Casimir bounds for a Heisenberg magnet on the infinite Shastry–Sutherland lattice

Site i has spin sᵢ and spin vector Sᵢ (ħ = 1), for which its name also stands. Letters name the sites of a cell, subscripts give the cell's coordinates, and H is the sum of h over all translations. Enclose the ground-state energy per cell, e₀, for
  (a) h = 2a₀₀·b₀₀ + 2c₀₀·d₀₀ + 2a₀₀·c₀₀ + 2b₀₀·d₀₀ + 2a₁₀·b₀₀ + 2c₁₀·d₀₀ + 2a₀₁·c₀₀ + 2b₀₁·d₀₀ + a₀₀·d₀₀ + b₀₁·c₁₀, with all spins 2
  (b) h = a₀₀·b₀₀ + c₀₀·d₀₀ + a₀₀·c₀₀ + b₀₀·d₀₀ + a₁₀·b₀₀ + c₁₀·d₀₀ + a₀₁·c₀₀ + b₀₁·d₀₀ + 4a₀₀·d₀₀ + 4b₀₁·c₁₀, with all spins 1/2
  (c) h = a₀₀·b₀₀ + c₀₀·d₀₀ + a₀₀·c₀₀ + b₀₀·d₀₀ + a₁₀·b₀₀ + c₁₀·d₀₀ + a₀₁·c₀₀ + b₀₁·d₀₀ + 3a₀₀·d₀₀ + 3b₀₁·c₁₀, with all spins 1/2
  (d) h = 3a₀₀·b₀₀ + 3c₀₀·d₀₀ + 3a₀₀·c₀₀ + 3b₀₀·d₀₀ + 3a₁₀·b₀₀ + 3c₁₀·d₀₀ + 3a₀₁·c₀₀ + 3b₀₁·d₀₀ + 5a₀₀·d₀₀ + 5b₀₁·c₁₀, with all spins 1/2

(a) Giving each term its own lowest eigenvalue, e₀ ≥ −108. Larger blocks can do better, and the addition of angular momenta solves some of them. Translates of a term count as the same term.

If the spins of two groups of sites add up to p ≥ q, the scalar product of their spin vectors is at least −q(p + 1). Allowing stars (a site with some of its neighbours), write h as the sum of the left sides in
  a₁₁·(c₁₀ + b₀₁ + b₁₁ + c₁₁ + d₁₁) ≥ −2·11 = −22
  b₀₁·(d₀₀ + c₁₀ + a₀₁ + d₀₁ + a₁₁) ≥ −22
  c₁₀·(d₀₀ + a₁₀ + d₁₀ + a₁₁) ≥ −2·9 = −18
  d₀₀·(b₀₀ + c₀₀ + c₁₀ + b₀₁) ≥ −18
The shared terms add up: 1 + 1 = 2 for a₀₁·c₀₀, a₁₀·b₀₀, a₀₀·b₀₀, a₀₀·c₀₀, b₀₁·d₀₀, b₀₀·d₀₀, c₁₀·d₀₀, c₀₀·d₀₀. So e₀ ≥ −80.

Over all pairs of a group with total spin S, Σ Sᵢ·Sⱼ = [S(S+1) − Σ sᵢ(sᵢ+1)]/2. Allowing fully connected groups, write h as the sum of the left sides in
  (3/2)a₁₁·(c₁₀ + b₀₁ + b₁₁ + c₁₁) ≥ −(3/2)·2·9 = −27
  (3/2)d₀₀·(b₀₀ + c₀₀ + c₁₀ + b₀₁) ≥ −27
  (1/2)[a₀₀·b₀₀ + a₀₀·d₀₀ + b₀₀·d₀₀] ≥ (1/2)(0 − 3·6)/2 = −9/2
  (1/2)[a₀₀·c₀₀ + a₀₀·d₀₀ + c₀₀·d₀₀] ≥ −9/2
  (1/2)[c₁₀·b₀₁ + c₁₀·a₁₁ + b₀₁·a₁₁] ≥ −9/2
  (1/2)[d₀₀·c₁₀ + d₀₀·b₀₁ + c₁₀·b₀₁] ≥ −9/2
Here 3/2 + 1/2 = 2 for a₀₁·c₀₀, a₁₀·b₀₀, a₀₀·b₀₀, a₀₀·c₀₀, b₀₀·d₀₀, c₀₀·d₀₀, c₁₀·d₀₀, b₀₁·d₀₀; 1/2 + 1/2 = 1 for a₀₀·d₀₀, b₀₁·c₁₀. So e₀ ≥ −72. Allowing bipartite blocks (two groups with every bond between them) gains nothing.

For an upper bound, take the state, repeated in every cell, with
  a₀₀ᶻ = d₀₀ᶻ = 2, b₀₀ᶻ = c₀₀ᶻ = −2
A bond between separate factors of the state gives ⟨Sᵢᶻ⟩⟨Sⱼᶻ⟩. This gives ⟨h⟩ = 2·2·(−2) + 2·(−2)·2 + 2·2·(−2) + 2·(−2)·2 + 2·(−2)·2 + 2·2·(−2) + 2·(−2)·2 + 2·2·(−2) + 2·2 + (−2)·(−2) = −56.

Hence −72 ≤ e₀ ≤ −56, a gap of 29% of the trial energy's depth below the spectrum's mean (at 0).

(b) Term by term, e₀ ≥ −12.

Allowing stars, write h as the sum of the left sides in
  2a₀₀·d₀₀ ≥ −2·(1/2)·(3/2) = −3/2
  4b₀₁·c₁₀ ≥ −4·(1/2)·(3/2) = −3
  a₁₁·(c₁₀ + b₀₁ + b₁₁ + c₁₁ + d₁₁) ≥ −(1/2)·(7/2) = −7/4
  d₀₀·(a₀₀ + b₀₀ + c₀₀ + c₁₀ + b₀₁) ≥ −7/4
Here 2 + 1 + 1 = 4 for a₀₀·d₀₀. So e₀ ≥ −8.

Allowing fully connected groups, write h as the sum of the left sides in
  2a₀₀·d₀₀ ≥ −3/2
  2b₀₁·c₁₀ ≥ −3/2
  a₀₀·b₀₀ + a₀₀·d₀₀ + b₀₀·d₀₀ ≥ (3/4 − 3·(3/4))/2 = −3/4
  a₀₀·c₀₀ + a₀₀·d₀₀ + c₀₀·d₀₀ ≥ −3/4
  c₁₀·b₀₁ + c₁₀·a₁₁ + b₀₁·a₁₁ ≥ −3/4
  d₀₀·c₁₀ + d₀₀·b₀₁ + c₁₀·b₀₁ ≥ −3/4
Here 2 + 1 + 1 = 4 for a₀₀·d₀₀, b₀₁·c₁₀. So e₀ ≥ −6.

For an upper bound, take the state, repeated in every cell, with
  the singlets a₀₀·d₀₀ = c₁₀·b₀₁ = −3/4
This gives ⟨h⟩ = 4·(−3/4) + 4·(−3/4) = −6. The bounds meet, so e₀ = −6.

(c) Term by term, e₀ ≥ −21/2.

Allowing stars, write h as the sum of the left sides in
  a₀₀·d₀₀ ≥ −(1/2)·(3/2) = −3/4
  3b₀₁·c₁₀ ≥ −3·(1/2)·(3/2) = −9/4
  a₁₁·(c₁₀ + b₀₁ + b₁₁ + c₁₁ + d₁₁) ≥ −7/4
  d₀₀·(a₀₀ + b₀₀ + c₀₀ + c₁₀ + b₀₁) ≥ −7/4
Here 1 + 1 + 1 = 3 for a₀₀·d₀₀. So e₀ ≥ −13/2 = −6.5.

Allowing fully connected groups, write h as the sum of the left sides in
  a₀₀·d₀₀ ≥ −3/4
  b₀₁·c₁₀ ≥ −3/4
  a₀₀·b₀₀ + a₀₀·d₀₀ + b₀₀·d₀₀ ≥ −3/4
  a₀₀·c₀₀ + a₀₀·d₀₀ + c₀₀·d₀₀ ≥ −3/4
  c₁₀·b₀₁ + c₁₀·a₁₁ + b₀₁·a₁₁ ≥ −3/4
  d₀₀·c₁₀ + d₀₀·b₀₁ + c₁₀·b₀₁ ≥ −3/4
Here 1 + 1 + 1 = 3 for a₀₀·d₀₀, b₀₁·c₁₀. So e₀ ≥ −9/2 = −4.5.

For an upper bound, take the state, repeated in every cell, with
  the singlets a₀₀·d₀₀ = c₁₀·b₀₁ = −3/4
This gives ⟨h⟩ = 3·(−3/4) + 3·(−3/4) = −9/2 = −4.5. The bounds meet, so e₀ = −9/2 = −4.5.

(d) Term by term, e₀ ≥ −51/2.

Allowing stars, write h as the sum of the left sides in
  4b₀₁·c₁₀ ≥ −4·(1/2)·(3/2) = −3
  (5/2)a₁₁·(c₁₀ + b₀₁ + b₁₁ + c₁₁ + d₁₁) ≥ −(5/2)·(1/2)·(7/2) = −35/8
  (1/2)b₀₁·(d₀₀ + c₁₀ + a₀₁ + d₀₁ + a₁₁) ≥ −(1/2)·(1/2)·(7/2) = −7/8
  (1/2)c₁₀·(d₀₀ + a₁₀ + d₁₀ + b₀₁ + a₁₁) ≥ −7/8
  (5/2)d₀₀·(a₀₀ + b₀₀ + c₀₀ + c₁₀ + b₀₁) ≥ −35/8
Here 4 + 1/2 + 1/2 = 5 for b₀₁·c₁₀; 5/2 + 1/2 = 3 for a₀₁·c₀₀, a₁₀·b₀₀, a₀₀·b₀₀, a₀₀·c₀₀; 5/2 + 5/2 = 5 for a₀₀·d₀₀; 1/2 + 5/2 = 3 for b₀₁·d₀₀, b₀₀·d₀₀, c₁₀·d₀₀, c₀₀·d₀₀. So e₀ ≥ −27/2 = −13.5.

Allowing fully connected groups, write h as the sum of the left sides in
  (1/2)a₁₁·(c₁₀ + b₀₁ + b₁₁ + c₁₁) ≥ −(1/2)·(1/2)·3 = −3/4
  (1/2)d₀₀·(b₀₀ + c₀₀ + c₁₀ + b₀₁) ≥ −3/4
  (5/2)[a₀₀·b₀₀ + a₀₀·d₀₀ + b₀₀·d₀₀] ≥ (5/2)(3/4 − 3·(3/4))/2 = −15/8
  (5/2)[a₀₀·c₀₀ + a₀₀·d₀₀ + c₀₀·d₀₀] ≥ −15/8
  (5/2)[c₁₀·b₀₁ + c₁₀·a₁₁ + b₀₁·a₁₁] ≥ −15/8
  (5/2)[d₀₀·c₁₀ + d₀₀·b₀₁ + c₁₀·b₀₁] ≥ −15/8
Here 1/2 + 5/2 = 3 for a₀₁·c₀₀, a₁₀·b₀₀, a₀₀·b₀₀, a₀₀·c₀₀, b₀₀·d₀₀, c₀₀·d₀₀, c₁₀·d₀₀, b₀₁·d₀₀; 5/2 + 5/2 = 5 for a₀₀·d₀₀, b₀₁·c₁₀. So e₀ ≥ −9. Allowing bipartite blocks gains nothing.

For an upper bound, take the state, repeated in every cell, with
  the singlets a₀₀·d₀₀ = c₁₀·b₀₁ = −3/4
This gives ⟨h⟩ = 5·(−3/4) + 5·(−3/4) = −15/2 = −7.5.

Hence −9 ≤ e₀ ≤ −7.5, a gap of 20% of the trial energy's depth below the spectrum's mean (at 0).